Free energy of the spin-½ XY antiferromagnet in a field on the checkerboard lattice at T = 5

The infinite checkerboard lattice has sites A and B in each cell (x,y). The bonds are A–A(1,0), A–B, A–B(1,0), A–B(0,−1), A–B(1,−1), B–B(0,1) and their translates, where a bare letter means cell 0. Each site has Pauli matrices X, Y, Z, and H is the sum of XᵢXⱼ + YᵢYⱼ over bonds and −Zᵢ over sites. Bound f = −T ln tr e^(−H/T) per site.

Bounds are rounded outwards (lower ones down, upper ones up). Gaps and their scale Δ come from the printed numbers, and Δ is rounded up.

Cover the lattice with copies of a tile of N sites. The product of their Gibbs states gives Nf ≤ −T ln tr e^(−H_tile/T) + ⟨cut bonds⟩ (Gibbs–Bogoliubov). For a lower bound, put bonds related by H's symmetries in one class, and divide each coupling in the tile by the share of its class that the tiles keep. H is then the mean of that tiling's symmetric images, and as f is concave in H, Nf is at least the scaled tile's free energy.

The tile 1 = A, 2 = B has these levels, with Sᶻ = ΣZᵢ/2.
Sᶻ = 0: on ↑↓, ↓↑, [0, 2; 2, 0] gives −2, 2
Sᶻ = ±1: 0
These are without the field, which adds −2 Sᶻ.
The trace is 2e^(2/5) + 2e^(−2/5) ≈ 4.3243, and the cut bonds average zero, so f ≤ −3.6606. It lacks a class of bond, and so gives no lower bound.

The tile 1 = B(0,−1), 2 = A(−1,0), 3 = A, 4 = B, repeated by (2,0) and (1,1), has these levels.
Sᶻ = 0: on ↑↑↓↓, ↑↓↑↓, ↑↓↓↑, ↓↑↑↓, ↓↑↓↑, ↓↓↑↑, [0, 2, 2, 2, 2, 0; 2, 0, 2, 2, 0, 2; 2, 2, 0, 0, 2, 2; 2, 2, 0, 0, 2, 2; 2, 0, 2, 2, 0, 2; 0, 2, 2, 2, 2, 0] gives −4 (×2), 0 (×3), 8
Sᶻ = ±1: on ↑↑↑↓, ↑↑↓↑, ↑↓↑↑, ↓↑↑↑, [0, 2, 2, 2; 2, 0, 2, 2; 2, 2, 0, 2; 2, 2, 2, 0] gives −2 (×3), 6
Sᶻ = ±2: 0
These are without the field, which adds −2 Sᶻ.
The trace is 6e^(4/5) + 6 + 2e^(−4/5) + 2e^(−8/5) ≈ 20.6557, so f ≤ −3.7849. Scaling 1–2, 1–3, 2–3, 1–4, 2–4, 3–4 by 2 makes the trace 2e^(8/5) + 3e^(6/5) + e^(4/5) + 3e^(2/5) + 3 + … ≈ 30.254, so f ≥ −4.2621.

These are the bounds from the most compact tiles found, with times that leave out that search.
N | bonds kept | f ≥ | f ≤ | time
2 | 1 of 6 | – | −3.6606 | <0.01 s
4 | 6 of 12 | −4.2621 | −3.7849 | <0.01 s
8 | 14 of 24 | −4.2458 | −3.8314 | 0.03 s
10 | 18 of 30 | −4.2150 | −3.8376 | 0.1 s
12 | 23 of 36 | −4.1948 | −3.8557 | 3 s

Now order the sites by y, then x, then letter. Give each a shield, a few earlier sites, and let h be its bonds to earlier sites plus its field. By strong subadditivity, f is at least the mean over sites of ⟨h⟩ − T[S(site and shield) − S(shield)]. Each term alone is at least −T ln λmax(R), where R is e^(−h/T) traced over the site.
A has the earlier neighbours A(−1,0), B(1,−1), B(0,−1), and R has eigenvalues 2.116 (×2), 2.127 (×2), 2.275, 2.308, 2.626, 2.637. Its shield then grows by B(2,−1), B(−1,0).
B has the earlier neighbours A, A(−1,0), B(0,−1), and R has eigenvalues 2.116 (×2), 2.127 (×2), 2.275, 2.308, 2.626, 2.637. Its shield then grows by B(−1,0), B(−2,0).
So −(5/2) ln(2.637 × 2.637) gives f ≥ −4.85. The Markov entropy decomposition instead minimizes that mean over density matrices that agree wherever their images under H's symmetries overlap, with shields grown to k sites. Its gap to the best tiling's f ≤ −3.8557 is given relative to Δ = 0.542, the most that the best lower bound lets f lie below −T ln 2.
k | unknown averages | f ≥ | gap/Δ | time
3 | 40 | −4.0391 | 34% | 0.1 s
4 | 215 | −4.0100 | 28% | 0.5 s
5 | 865 | −4.0076 | 28% | 4 s

These are some uncertified averages in the density matrices that attain those bounds, with a dash where none of them holds the sites.
average | k = 3 | k = 4 | k = 5
⟨XX⟩ on A, A(1,0) | −0.119 | −0.129 | −0.128
⟨XX⟩ on A, B | −0.142 | −0.130 | −0.129
⟨Z⟩ on A | 0.165 | 0.167 | 0.167
⟨XX⟩ on A, B(2,−1) | 0.242 | 0.055 | 0.027
⟨XX⟩ on A(−1,0), B(2,−1) | – | −0.165 | −0.123
⟨XX⟩ on B(1,−1), B(0,−1) | 0.299 | 0.053 | 0.046
⟨XX⟩ on B(0,−1), B(2,−1) | – | −0.164 | 0.007
⟨XX⟩ on B(0,−1), B(−1,0) | – | −0.140 | −0.073

For comparison, the high-temperature series −T ln 2 − (7/2)T⁻¹ + 4T⁻² + (55/12)T⁻³ is no bound. It is set beside the bounds on f here.
T | k = 4 ≥ | tiles ≤ | series
20 | −14.029 | −13.978 | −14.027
10 | −7.243 | −7.149 | −7.237
5 | −4.010 | −3.855 | −3.969
5/2 | −2.579 | −2.356 | −2.200
5/4 | −2.021 | −1.731 | 1.240